Exact dimer ground states of the spin-(2, 2, ½, ½) orthogonal-dimer chain

Each cell n ∈ ℤ has spins aₙ, bₙ, cₙ and dₙ of lengths 2, 2, ½ and ½ (ħ = 1), in that order. With Tₙ = aₙ + bₙ and Uₙ = cₙ + dₙ,

H = D + λV, D = Σₙ [0.5 Tₙ² + 0.5 Uₙ²], V = Σₙ [dₙ·Tₙ₊₁ + cₙ·Tₙ].

Singlets on these dimers have energy 0. Bracket the range −λ₋ ≤ λ ≤ λ₊ in which no state is lower.

Bounds are rounded outwards (lower ones down, upper ones up), but values after ≈ are rounded to the nearest.

If C is a spin, or a sum of spins, outside a dimer of total spin T, and has length at most ℓ, then −r T²/2 ≤ C·T ≤ ℓ T²/2, with r = 1 for ℓ = ½ and ℓ + 1 otherwise, the triplet being the worst case. H ≥ 0 as long as each dimer's term in D pays for its terms in λV.

For λ > 0, the terms of V, grouped by dimer, obey (dₙ₋₁ + cₙ)·Tₙ ≥ −2 Tₙ²/2, so λ₊ ≥ 1/2. H is also the sum of the translates of

0.5 T₂² + 0.25 U₁² + 0.25 U₂² + λ[d₁·T₂ + c₂·T₂],

which on c₁…d₂ first turns negative at |λ| = 0.8571 for total spin 0, 0.8052 for 1, 1.1926 for 2 and 1.6400 for 3 (and no sooner for any other), so λ₊ ≥ 0.805.

Any state with ⟨λV⟩ < 0 wins once |λ| > ⟨D⟩/|⟨V⟩|. Trial states that gained little or nothing are left out. As a product state that repeats every cell, couple b₁ with c₁ to total spin 3/2, pointing down, so that ⟨b₁·c₁⟩ = −3/2, ⟨bᶻ₁⟩ = −9/5 and ⟨cᶻ₁⟩ = 3/10; likewise a₂ with d₁, pointing up. Per cell this has ⟨D⟩ = 171/50 and ⟨V⟩ = −48/25, so λ₊ ≤ 57/32 ≈ 1.7813. The best state of a finite run, with singlets elsewhere, gives λ₊ ≤ 1.5616 on a₁…d₁ (total spin 1) and 1.0307 on c₁…d₂ (1). Matrix-product states of bond dimension χ give λ₊ ≤ 1.2712/1.2534 ≤ 1.0143 (χ = 4), 1.4314/1.5781 ≤ 0.9071 (χ = 8) and 1.5133/1.8471 ≤ 0.8193 (χ = 16). Optimally weighted clusters of up to 8 spins add nothing visible to 0.805. So 0.805 ≤ λ₊ ≤ 0.8193. The upper bound comes from the state with χ = 16, by a separate certificate that is not printed.

For λ < 0, the terms of −V, grouped by dimer, obey −(dₙ₋₁ + cₙ)·Tₙ ≥ −Tₙ²/2, so λ₋ ≥ 1. H is also the sum of the translates of

0.5 T₂² + 0.25 U₁² + 0.25 U₂² + λ[d₁·T₂ + c₂·T₂],

which on c₁…d₂ first turns negative at |λ| = 1.3000 for total spin 1, 1.6116 for 2, 1.8284 for 3 and 2.0000 for 4 (and no sooner for any other), so λ₋ ≥ 1.3.

As a product state that repeats every cell, point a₁, b₁, c₁, d₁ up. Per cell this has ⟨D⟩ = 11 and ⟨V⟩ = 4, so λ₋ ≤ 11/4. Finite runs give λ₋ ≤ 2.5616 on a₁…d₁ (total spin 1) and 1.5235 on c₁…d₂ (1). Matrix-product states give λ₋ ≤ 1.34966/0.96049 ≤ 1.4052 (χ = 4), 1.28999/0.93626 ≤ 1.3779 (χ = 8), 1.27405/0.93771 ≤ 1.3587 (χ = 16) and 1.27104/0.93962 ≤ 1.3528 (χ = 32). Optimally weighted clusters of up to 8 spins add nothing visible to 1.3. So 1.3 ≤ λ₋ ≤ 1.3528. The upper bound comes from the state with χ = 32, by a separate certificate that is not printed.